Magnetization steps of spins 1 on a hexagonal prism with all its sides capped

All 18 sites have spin s = 1. H = Σ J Sᵢ·Sⱼ over 42 bonds:
J = 1 on the path 1–2–…–6, the path 7–8–…–12, 1–6, 1–7, 1–13, 1–18, 2–8, 2–13, 2–14, 3–9, 3–14, 3–15, 4–10, 4–15, 4–16, 5–11, 5–16, 5–17, 6–12, 6–17, 6–18, 7–12, 7–13, 7–18, 8–13, 8–14, 9–14, 9–15, 10–15, 10–16, 11–16, 11–17, 12–17, 12–18
Bound the lowest energy E(S) of each total spin. With M the total Sᶻ, which M are provably the ground state's in H − hM?

Bounds on E(S) are rounded outwards (lower ones down, upper ones up). Gaps come from the printed bounds.

The polarized state has E(18) = 42×1 = 42. A magnon Σ uᵢS⁻ᵢ lowers this by ε if εuᵢ = Σⱼ J sⱼ(uᵢ − uⱼ). Here Σⱼ J sⱼ is 5 on {1…12} and 4 on {13…18}, which leads to ε(ε − 1)²(ε − 3)²(ε − 4)²(ε − 5)²(ε − 6)⁶(ε − 7)²(ε − 8) = 0. The largest ε is 8. With each spin split into 2s spins 1/2, magnons are bosons whose hard cores and SᶻSᶻ repulsion (J > 0) only raise the energy, so E(18 − k) ≥ 42 − 8k, and ε is the saturation field. A mode with this ε has u = 1 on {1,3,5,8,10,12} and −1 on {2,4,6,7,9,11}, and 0 elsewhere.

For S = 6, split H − 2M into solvable pieces and their symmetry images, whose minima add up to a lower bound. S(A) sums the spins on the sites A, and a ⊗ b → c gives the sizes of two spins and of their sum. M′ is a piece's own M:
  (1/6) S₁·S(2,6,7) is least at 1 ⊗ 3 → 2: (1/6)×(−4) = −2/3 [12 images]
  (1/3) S(1,2,13)² − (2/3)M′ is least at spin 0: (1/3)×0 − (2/3)×0 = 0 [12 images]
  (1/6) S(1,7,13)² − (1/3)M′ is least at spin 0: (1/6)×0 − (1/3)×0 = 0 [12 images]
Bonds in several pieces get their full J: 2/3 + 2×1/6 = 1 on 1–2; 2×1/3 + 2×1/6 = 1 on 1–7; 2/3 + 1/3 = 1 on 1–13 (and bonds equivalent by symmetry). The pieces' fields total 2×2/3 + 2×1/3 = 2 on every site. Subtract the squares' s(s+1) terms, 36. The sum is −12×2/3 − 36 = −44, so at M = S, E(S) ≥ −44 + 2S.

A moment bound minimizes ⟨H⟩ requiring only ⟨O†O⟩ ≥ 0 for spin polynomials O of a given degree, and that S² acts as S(S+1) in the moments used. From degree 2 it also uses two facts about a sector's lowest state: ⟨[H, Sᵢ·Sⱼ×Sₖ]⟩ = 0, and ⟨[O, [H, O]]⟩ ≥ 0 for O = Σ c Sᵢ·Sⱼ. At S = 6 the sizes are 13 (<0.1 s) and 590 (2 s) moments. Certified bounds on E(S), with the pieces retuned for each S:
S | multiplets | magnons ≥ | pieces ≥ | degree 1 ≥ | degree 2 ≥ | trial ≤
17 | 17 | 34.000 | 34.000 | 9.761 | 33.728 | 34.000
16 | 153 | 26.000 | 26.000 | 2.676 | 25.960 | 26.369
15 | 951 | 18.000 | 18.000 | −3.909 | 18.684 | 19.190
14 | 4539 | 10.000 | 10.500 | −9.994 | 11.909 | 12.479
13 | 17,595 | 2.000 | 3.000 | −15.579 | 5.635 | 6.246
12 | 57,324 | −6.000 | −4.500 | −20.664 | −0.135 | 0.501
11 | 160,548 | −14.000 | −9.500 | −25.249 | −5.399 | −4.752
10 | 392,598 | −22.000 | −14.500 | −29.333 | −10.157 | −9.506
9 | 847,382 | −30.000 | −19.500 | −32.917 | −14.411 | −13.759
8 | 1,626,322 | −38.000 | −24.000 | −36.001 | −18.162 | −17.512
7 | 2,787,966 | −46.000 | −28.000 | −38.584 | −21.410 | −20.792
6 | 4,276,350 | −54.000 | −32.000 | −40.666 | −24.140 | −23.681
5 | 5,860,206 | −62.000 | −34.000 | −42.246 | −26.271 | −25.430
4 | 7,131,024 | −70.000 | −36.000 | −43.325 | −27.851 | −26.915
3 | 7,596,144 | −78.000 | −38.000 | −43.899 | −28.940 | −27.964
2 | 6,857,307 | −86.000 | −40.000 | −43.965 | −29.549 | −28.545
1 | 4,805,595 | −94.000 | −42.000 | −43.534 | −29.726 | −28.664
0 | 1,730,787 | −102.000 | −44.000 | −43.201 | −29.665 | −28.510

Relative to the spectrum's width, about 42 + 28.664 = 70.664, the worst gaps to the trial energies are 104% for magnons (at S = 0), 22% for pieces (at S = 0), 34% for degree 1 (at S = 17) and 1.6% for degree 2 (at S = 0).

M = S is lowest wherever its trial energy − hS is below the lower bound − hS′ of every other spin S′. That proves no step below saturation.